Replacing the long-range repulsion in a C₁₀H₆ hydrocarbon with three squares by a short-range lower bound

The molecule is C₁₀H₆, with the SMILES C=CC1=C2C3=C(C=C3)C2=C1. Its 10 carbons, numbered in that order, have one π orbital each, and the 12 bonds are 1–2–…–8, 9–10, 3–10, 4–9, 5–8 and 6–9. The Hamiltonian is H = −t Σ hᵢⱼ + U Σ nᵢ↑nᵢ↓ + Σ Vᵢⱼ(nᵢ − 1)(nⱼ − 1), where hᵢⱼ = Σσ (c†ᵢσ cⱼσ + h.c.) hops along a bond. Here t = 2.4 eV and U = 8 eV. The geometry is idealized as flat, with bonds of 1.4 Å, regular rings, radial bonds from the rings and 120° angles in the chains; 1–2–3–4 is trans. The last sum has each pair of atoms once. At r Å apart, Vᵢⱼ is the screened form U/(2√(1 + 0.6117r²)) rounded to 0.01 eV, which at the shortest distances gives 2.70 eV at 1.40 Å, 2.17 eV at 1.98 Å and 1.87 eV at 2.42 Å.

E₀ is the lowest energy of this finite Pariser–Parr–Pople model with 10 π electrons. How much of the repulsion can a short-range model keep, while staying below it as an operator?

Bounds are rounded outwards (lower ones down, upper ones up), and the uniform repulsion W is rounded down. Errors come from the printed numbers.

Up to one-body terms the repulsion is ½Σᵢⱼ Vᵢⱼnᵢnⱼ, with Vᵢᵢ = U. Some of its rows are:
atom 1: 8.00, 2.70, 1.87, 1.28, 0.96, 0.90, 0.73, 0.76, 1.15, 1.53
atom 2: 2.70, 8.00, 2.70, 1.77, 1.24, 1.10, 0.87, 0.94, 1.42, 1.77
atom 3: 1.87, 2.70, 8.00, 2.70, 1.66, 1.51, 1.11, 1.16, 2.17, 2.70
atom 4: 1.28, 1.77, 2.70, 8.00, 2.70, 2.17, 1.51, 1.66, 2.70, 2.17
atom 5: 0.96, 1.24, 1.66, 2.70, 8.00, 2.70, 2.17, 2.70, 2.17, 1.51
atom 6: 0.90, 1.10, 1.51, 2.17, 2.70, 8.00, 2.70, 2.17, 2.70, 1.66
atom 7: 0.73, 0.87, 1.11, 1.51, 2.17, 2.70, 8.00, 2.70, 1.66, 1.16
atom 8: 0.76, 0.94, 1.16, 1.66, 2.70, 2.17, 2.70, 8.00, 1.51, 1.11

Put xᵢ = nᵢ − 1, so that Σxᵢ = 0; all eigenvalues below are on such neutral vectors. If V − W is positive semidefinite on them, dropping ½x·(V − W)x can only lower the energy. This is Onsager's argument, and it leaves the repulsion W and a one-body potential. The simpler model's ground state, tried in the full H, also gives an upper bound. A uniform on-site W can be as large as V's least eigenvalue, 4.546 eV, whose charge pattern is (0.06, −0.15, 0.36, −0.45, 0.41, −0.39, 0.21, −0.21, 0.41, −0.27). With W = 4.54 eV, the dropped term's mean in H's numerical ground state is spread over V's eigenvectors as follows.

eigenvalue v | ⟨x²⟩ along it | ½(v − 4.54)⟨x²⟩
4.546 | 0.5773 | 0.002
4.756 | 0.4735 | 0.051
4.962 | 0.4339 | 0.092
5.107 | 0.4358 | 0.124
5.571 | 0.3956 | 0.204
5.935 | 0.2758 | 0.192
6.338 | 0.2580 | 0.232
7.923 | 0.1582 | 0.268
10.676 | 0.0890 | 0.273

A small semidefinite program then chooses, for each of three ranges, a W that is positive semidefinite on neutral vectors and makes that mean nearly least, and V − W ⪰ 0 is checked exactly after rounding. The longest-ranged W is not shown. The table has each entry where some W isn't 0.

atom or pair | V | W on-site | W up to one bond
1 | 8.00 | 4.90 | 6.63
2 | 8.00 | 5.19 | 6.27
3 | 8.00 | 3.67 | 5.01
4 | 8.00 | 5.23 | 5.14
5 | 8.00 | 3.73 | 5.19
6 | 8.00 | 4.99 | 5.09
7 | 8.00 | 4.26 | 6.07
8 | 8.00 | 5.47 | 6.18
9 | 8.00 | 3.77 | 5.62
10 | 8.00 | 5.49 | 5.66
1–2 | 2.70 | 0 | 1.25
2–3 | 2.70 | 0 | 0.50
3–4 | 2.70 | 0 | 0.19
3–10 | 2.70 | 0 | 0.20
4–5 | 2.70 | 0 | 0.39
4–9 | 2.70 | 0 | 0.38
5–6 | 2.70 | 0 | 0.01
5–8 | 2.70 | 0 | 0.53
6–7 | 2.70 | 0 | 0.41
6–9 | 2.70 | 0 | 0.43
7–8 | 2.70 | 0 | 0.94
9–10 | 2.70 | 0 | 0.63

Each interacting model's energy is certified by Barta's inequality in Lieb's cone of spin-reflection-positive states, in about 0.6 s. The best determinant found, which breaks spin symmetry with |n↑ − n↓| up to 0.63, gives −18.141 eV, which is 1.786 eV above the last row's upper bound. Errors are measured from that bound, as shares of this correlation energy.

W | largest eigenvalue of V − W | dropped term's mean in H's state | Σ⟨nᵢ↑nᵢ↓⟩ in the simpler model | E₀ ≥ | E₀ ≤ | lower bound's error
none (Hartree) | 10.68 | 8.467 | 2.50 | −31.113 | −17.132 | 626%
uniform on-site | 6.14 | 1.438 | 1.73 | −21.507 | −19.758 | 88%
on-site | 6.00 | 1.275 | 1.71 | −21.336 | −19.769 | 79%
up to one bond | 3.86 | 0.488 | 1.61 | −20.448 | −19.891 | 29%
up to two bonds | 1.94 | 0.160 | 1.57 | −20.093 | −19.922 | 9.3%
all of V | 0.00 | 0.000 | 1.55 | −19.928 | −19.927 | –

Cutting V off in the fluctuations x, while keeping the one-body potential, isn't safe. Taking U alone or U and the bonds' Vᵢⱼ as W leaves least eigenvalues of −3.45 and −3.67 eV in V − W, and gives energies of about −16.491 and −19.829 eV, both above E₀.